Choosing moments to bound the energy of the anion of s-indacene in the Hubbard model

The neutral parent is C₁₂H₈, with the SMILES C1=CC2=CC3=CC=CC3=CC2=C1. Its 12 carbons, numbered in that order, have one π orbital each, and the 14 bonds are 1–2–…–12, 1–12, 3–11 and 5–9. The Hamiltonian is H = −t Σ hᵢⱼ + U Σ nᵢ↑nᵢ↓, where hᵢⱼ = Σσ (c†ᵢσ cⱼσ + h.c.) hops along a bond. Here t = 1 and U = 4, so energies are in units of t.

E₀ is the lowest energy of this finite lattice model with 13 π electrons. Which of 11 families of constraints raise a lower bound on it most?

Bounds are rounded outwards (lower ones down, upper ones up). Unless stated otherwise, gaps and percentages come from the printed numbers.

The Hückel levels are −2.438, −2, −1.303, −1.139, −0.618 (twice), 0, 0.820, 1.618 (twice), 1.757 and 2.303, so 13 free electrons leave an open shell, with one in the orbital at 0, at a total of −16.23. With the interaction, the best determinant found gives E₀ ≤ −3.271, and a Lanczos vector of spin 1/2 over 731,808 determinants gives E₀ ≤ −5.124. Their difference, 1.853, serves as the correlation energy.

A ground state chosen with total Sᶻ = ½ makes the matrix ⟨A†B⟩ positive semidefinite for A, B in any list of operators, and has ⟨A†(Σnᵢ − 13)⟩ = ⟨A†(Sᶻ − ½)⟩ = 0, so the least ⟨H⟩ under these conditions is a lower bound. The first list has 1, cᵢσ, nᵢ, nᵢ↑nᵢ↓, cᵢ↑cᵢ↓, the spins Sᵢ and their adjoints. Averaging over the four permutations of the atoms that preserve H leaves 261 unknown moments, and the bound is −12.223. No state has the optimal moments found. They make atom 4 empty, single and double with probabilities p₀ = 0.000, p₁ = 1.000 and p₂ = 0.000, for which Cauchy–Schwarz limits √(⟨h₃₄⟩² + ⟨h₄₅⟩²) to √(8p₁)(√p₀ + √p₂) = 0.00, yet they have √(1.198² + 1.198²) = 1.69.

At atom 3 the equations of motion are
  [c₃↑, H] = −c₂↑ − c₄↑ − c₁₁↑ + 4n₃↓c₃↑,
  [n₃↓c₃↑, H] = 4n₃↓c₃↑ − (n₃↓c₂↑ − S⁻₃c₂↓ + c†₂↓c₃↑c₃↓) − (n₃↓c₄↑ − S⁻₃c₄↓ + c†₄↓c₃↑c₃↓) − (n₃↓c₁₁↑ − S⁻₃c₁₁↓ + c†₁₁↓c₃↑c₃↓).
They suggest some of these 11 candidates, each taken together with adjoints, spin-rotated images and i ↔ j:
- Hubbard operators: nᵢ↓cᵢ↑ on the 12 atoms
- hops: Σσ c†ᵢσ cⱼσ on the 14 bonds
- singlet pairs: cᵢ↑cⱼ↓ − cᵢ↓cⱼ↑ on the 14 bonds
- spin-dressed electrons: Sᶻᵢcⱼ↑ + S⁻ᵢcⱼ↓ on the 14 bonds
- pair-dressed holes: c†ⱼ↓cᵢ↑cᵢ↓ on the 14 bonds
- assisted hops: Σσ (nᵢ,−σ − ½)c†ᵢσ cⱼσ on the 14 bonds
- distant spin dressings: Sᶻᵢcₖ↑ + S⁻ᵢcₖ↓ on the 20 pairs i, k two bonds apart
- distant pairs: cᵢσ cₖσ′ on the 20 pairs i, k two bonds apart
- two-site density matrices: ρ ⪰ 0 on the 14 bonds
- three-site density matrices: ρ ⪰ 0 on the 20 connected triples
- stationarity conditions: ⟨[H, A†B]⟩ = 0, true of any eigenstate, for A and B of the form cᵢ↑ or nᵢ↓cᵢ↑

Each round tries every candidate left. The table gives the share of the remaining gap that it closes, and the best is kept. A row ends when its family is kept. We stop after four rounds. Figures for sets whose bounds aren't printed use unrounded values.

candidate | round 1 | round 2 | round 3 | round 4
Hubbard operators | 81%
hops | 36% | 0% | 0.1% | 0.1%
singlet pairs | 40% | 0% | 0% | 0%
spin-dressed electrons | 0% | 49%
pair-dressed holes | 41% | 3% | 3% | 4%
assisted hops | 39% | 0% | 0.1% | 0.1%
distant spin dressings | 0% | 35% | 36%
distant pairs | 0.1% | 0% | 3% | 0%
two-site density matrices | 35% | 0.3% | 0.2% | 0.1%
three-site density matrices | 67% | 31% | 18% | 11%
stationarity conditions | 0% | 0.3% | 1% | 1%

round | added | moments | largest block | seconds for the kept set | E₀ ≥ | gap/correlation energy
1 | Hubbard operators | 371 | 11 | 0.4 | −6.438 | 71%
2 | spin-dressed electrons | 859 | 15 | 2.6 | −5.789 | 36%
3 | distant spin dressings | 2157 | 25 | 22 | −5.552 | 23%
4 | three-site density matrices | 2809 | 25 | 42 | −5.504 | 21%

The spin-dressed electrons work together with the Hubbard operators: they raise the bound by under 0.001 in round 1, but by 0.649 in round 2. Once the Hubbard operators are in, the gain from three-site density matrices falls from 4.781 to 0.406. Leaving one family out of the final set multiplies its gap by 2.7 (Hubbard operators), 1.76 (spin-dressed electrons), 1.45 (distant spin dressings) and 1.13 (three-site density matrices).

Here are some uncertified moments of the optima found, beside the symmetry-averaged trial state's. Spin correlations are left out where the energy needn't fix them yet.

moment | round 1 | round 2 | round 4 | trial state
⟨n₁⟩ | 1.087 | 1.084 | 1.074 | 1.080
⟨n₂⟩ | 1.081 | 1.085 | 1.083 | 1.087
⟨n₃⟩ | 1.096 | 1.096 | 1.103 | 1.104
⟨n₄⟩ | 1.058 | 1.054 | 1.056 | 1.038
⟨n₁↑n₁↓⟩ | 0.157 | 0.161 | 0.157 | 0.168
⟨n₂↑n₂↓⟩ | 0.142 | 0.156 | 0.158 | 0.168
⟨n₃↑n₃↓⟩ | 0.175 | 0.185 | 0.196 | 0.206
⟨n₄↑n₄↓⟩ | 0.118 | 0.132 | 0.143 | 0.140
⟨h₁₂⟩ | 1.082 | 1.068 | 1.052 | 1.070
⟨h₂₃⟩ | 0.953 | 0.941 | 0.938 | 0.911
⟨h₃₄⟩ | 0.968 | 0.977 | 1.004 | 1.016
⟨h₃,₁₁⟩ | 0.851 | 0.817 | 0.796 | 0.796
⟨S₁·S₂⟩ | – | −0.329 | −0.307 | −0.302
⟨S₂·S₃⟩ | – | −0.257 | −0.216 | −0.195
⟨S₃·S₄⟩ | – | −0.279 | −0.247 | −0.250
⟨S₃·S₁₁⟩ | – | −0.175 | −0.124 | −0.118

With the multipliers checked in interval arithmetic, the families kept give −5.504 ≤ E₀ ≤ −5.124. For other values of U, here is the bracket with the first list and Hubbard operators, and the share of it that one more family closes.

U | 1 | 2 | 8 | 16
E₀ ≤ | −12.921 | −9.975 | 1.720 | 11.589
E₀ ≥ | −13.102 | −10.545 | −0.240 | 9.425
hops | 0% | 0% | 0% | 0%
singlet pairs | 0% | 0% | 0% | 0%
spin-dressed electrons | 50% | 52% | 48% | 51%
pair-dressed holes | 11% | 6% | 2% | 2%
assisted hops | 0% | 0% | 6% | 38%
distant spin dressings | 41% | 39% | 34% | 35%
distant pairs | 0% | 0% | 0% | 0%
two-site density matrices | 0% | 0% | 16% | 45%
three-site density matrices | 16% | 22% | 45% | 66%
stationarity conditions | 0.2% | 0.2% | 0.3% | 0.3%